The equation of state of the ionic t–V model on a chain with four-rings, pentagons and five sites per cell

Spinless fermions move on an infinite one-dimensional lattice with sites A, B, C, D and E in each cell. Each cell's bonds, with the far end's cell offset in brackets, are of four types:
  α: A–B, A–E, B–D, D–E
  β: C–E, C–B(1)
  γ: B–E(1)
  δ: C–C(1)
Coordination numbers are 2 for A and D, and 4 for B, C and E.

  H = Σ_bonds [−t T_ij + V n_i n_j] + Σ_sites ε n_i,

with T_ij = c†_i c_j + h.c. and n_i = c†_i c_i. Here t = 1 and V = 6; ε = 2 on A and D; ε = −2 on B, C and E. Let e(n) be the ground-state energy per site at n fermions per site. What do bounds on it prove about the chemical potential, the charge gap at n = 1/5 and phase separation?

Bounds are rounded outwards (lower ones down, upper ones up), and the lines' intercepts down. Percentages come from the printed numbers.

Lower bounds come from Anderson's argument. In a symmetry-averaged state equivalent terms have equal means, so one cell of H − μ Σ n_i has the same mean as any cluster operator h with the same total coefficient for each type of term. That mean is at least the lowest level of h over all particle numbers. The equivalent sites are A ~ D and B ~ E. The coefficients are optimized on the sites B0 C0 A1 B1 C1 E1, and then on C0 A1 B1 C1 D1 E1 A2 B2 C2 D2 E2 C3 E3, in 2 s a point. Sites are named by position, so B1 is site B of cell 1. Upper bounds are from matrix-product states of bond dimension up to 56. The gap between the two is given relative to the energy that the upper bound gains over uncorrelated sites, filled at random so as to minimize just the on-site terms.

At n = 1/5, with sites numbered from 1 as listed, the coefficients on six sites, at μ = −2.55, round to
  h = −1.95 T_34 − 2.05 T_36 − 0.34 T_24 − 1.66 T_56 − T_16 − T_25 + 10.92 n_3 n_4 + 13.08 n_3 n_6 + 4.11 n_2 n_4 + 7.89 n_5 n_6 + 6 n_1 n_6 + 6 n_2 n_5 + 9.1 n_3 − 0.05 n_1 + 0.18 n_4 + 0.97 n_6 − 0.06 n_2 + 0.61 n_5.
With 0, 1, 2, … fermions the lowest levels are about 0.00, −1.758, −1.754, −0.45, 8.59, 24.74, 58.75. The proved minimum gives e ≥ [−1.7578 − 2.55]/5 ≥ −0.862.

The table's other lower bounds, including all those on 13 sites, come from separate certificates that are not shown. Unless stated otherwise, what follows uses the better lower bound in each row. Each certificate holds at every density, as a line of slope μ below e(n).
n | lower bound, 6 sites | lower bound, 13 sites | upper bound | uncorrelated sites | gap | the better bound's line
1/10 | −0.521 | −0.458 | −0.431 | −0.067 | 7.4% | −0.131 − 3.27n
1/5 | −0.862 | −0.752 | −0.722 | 0.133 | 3.5% | −0.333 − 2.095n
3/10 | −0.948 | −0.740 | −0.678 | 0.600 | 4.9% | −1.214 + 1.577n
2/5 | −0.743 | −0.453 | −0.309 | 1.333 | 8.8% | −2.065 + 4.028n
1/2 | −0.135 | 0.173 | 0.234 | 2.333 | 2.9% | −4.525 + 9.395n
3/5 | 0.900 | 1.217 | 1.266 | 3.600 | 2.1% | −5.484 + 11.167n
4/5 | 4.358 | 4.455 | 4.498 | 6.400 | 2.3% | −13.392 + 22.308n
Exactly, e(0) = 0 and e(1) = 9.2.

Since e is convex, its slopes on either side of n lie between those of any chords to a lower and a higher density. The best chords give:
  n = 1/10: μ ≥ (−0.458 − 0)/0.1 ≥ −4.58 and μ ≤ (−0.722 + 0.458)/0.1 ≤ −2.64
  n = 1/5: μ ≥ (−0.752 + 0.431)/0.1 ≥ −3.21 and μ ≤ (−0.678 + 0.752)/0.1 ≤ 0.74
  n = 3/10: μ ≥ (−0.740 + 0.722)/0.1 ≥ −0.18 and μ ≤ (−0.309 + 0.740)/0.1 ≤ 4.31
  n = 2/5: μ ≥ (−0.453 + 0.678)/0.1 ≥ 2.25 and μ ≤ (0.234 + 0.453)/0.1 ≤ 6.87
  n = 1/2: μ ≥ (0.173 + 0.309)/0.1 ≥ 4.82 and μ ≤ (1.266 − 0.173)/0.1 ≤ 10.93
  n = 3/5: μ ≥ (1.217 − 0.234)/0.1 ≥ 9.83 and μ ≤ (4.498 − 1.217)/0.2 ≤ 16.41
  n = 4/5: μ ≥ (4.455 − 1.266)/0.2 ≥ 15.94 and μ ≤ (9.2 − 4.455)/0.2 ≤ 23.73
The charge gap at n = 1/5, the jump of the slope, is at most 0.74 + 3.21 = 3.95. Chords cannot show that it is positive.

If two densities coexist, e is linear between them. That rules out these pairs, and any that enclose them:
  0 and 1/5: mixed with weights 1/2 and 1/2, they have energy at least −0.376, but e(1/10) ≤ −0.431;
  1/10 and 3/10: mixed with weights 1/2 and 1/2, they have energy at least −0.599, but e(1/5) ≤ −0.722;
  1/5 and 2/5: mixed with weights 1/2 and 1/2, they have energy at least −0.603, but e(3/10) ≤ −0.678;
  3/10 and 1/2: mixed with weights 1/2 and 1/2, they have energy at least −0.284, but e(2/5) ≤ −0.309;
  2/5 and 3/5: mixed with weights 1/2 and 1/2, they have energy at least 0.382, but e(1/2) ≤ 0.234;
  1/2 and 4/5: mixed with weights 2/3 and 1/3, they have energy at least 1.600, but e(3/5) ≤ 1.266;
  3/5 and 1: mixed with weights 1/2 and 1/2, they have energy at least 5.208, but e(4/5) ≤ 4.498.

At a given μ the density minimizes e − μn. A line a + sn and a trial value Φ of e − μn then require a + (s − μ)n ≤ Φ.
  At μ = 2 the state with n = 3/10 reaches −1.278, so n ≥ (−1.278 + 0.333)/(−2.095 − 2) ≥ 0.23 and n ≤ (−1.278 + 2.065)/(4.028 − 2) ≤ 0.39.
  At μ = 7 the state with n = 1/2 reaches −3.266, so n ≥ (−3.266 + 2.065)/(4.028 − 7) ≥ 0.40 and n ≤ (−3.266 + 4.525)/(9.395 − 7) ≤ 0.53.
  At μ = 12 the state with n = 3/5 reaches −5.934, so n ≥ (−5.934 + 4.525)/(9.395 − 12) ≥ 0.54 and n ≤ (−5.934 + 13.392)/(22.308 − 12) ≤ 0.73.
  At μ = 17 the state with n = 4/5 reaches −9.102, so n ≥ (−9.102 + 5.484)/(11.167 − 17) ≥ 0.62 and n ≤ (−9.102 + 13.392)/(22.308 − 17) ≤ 0.81.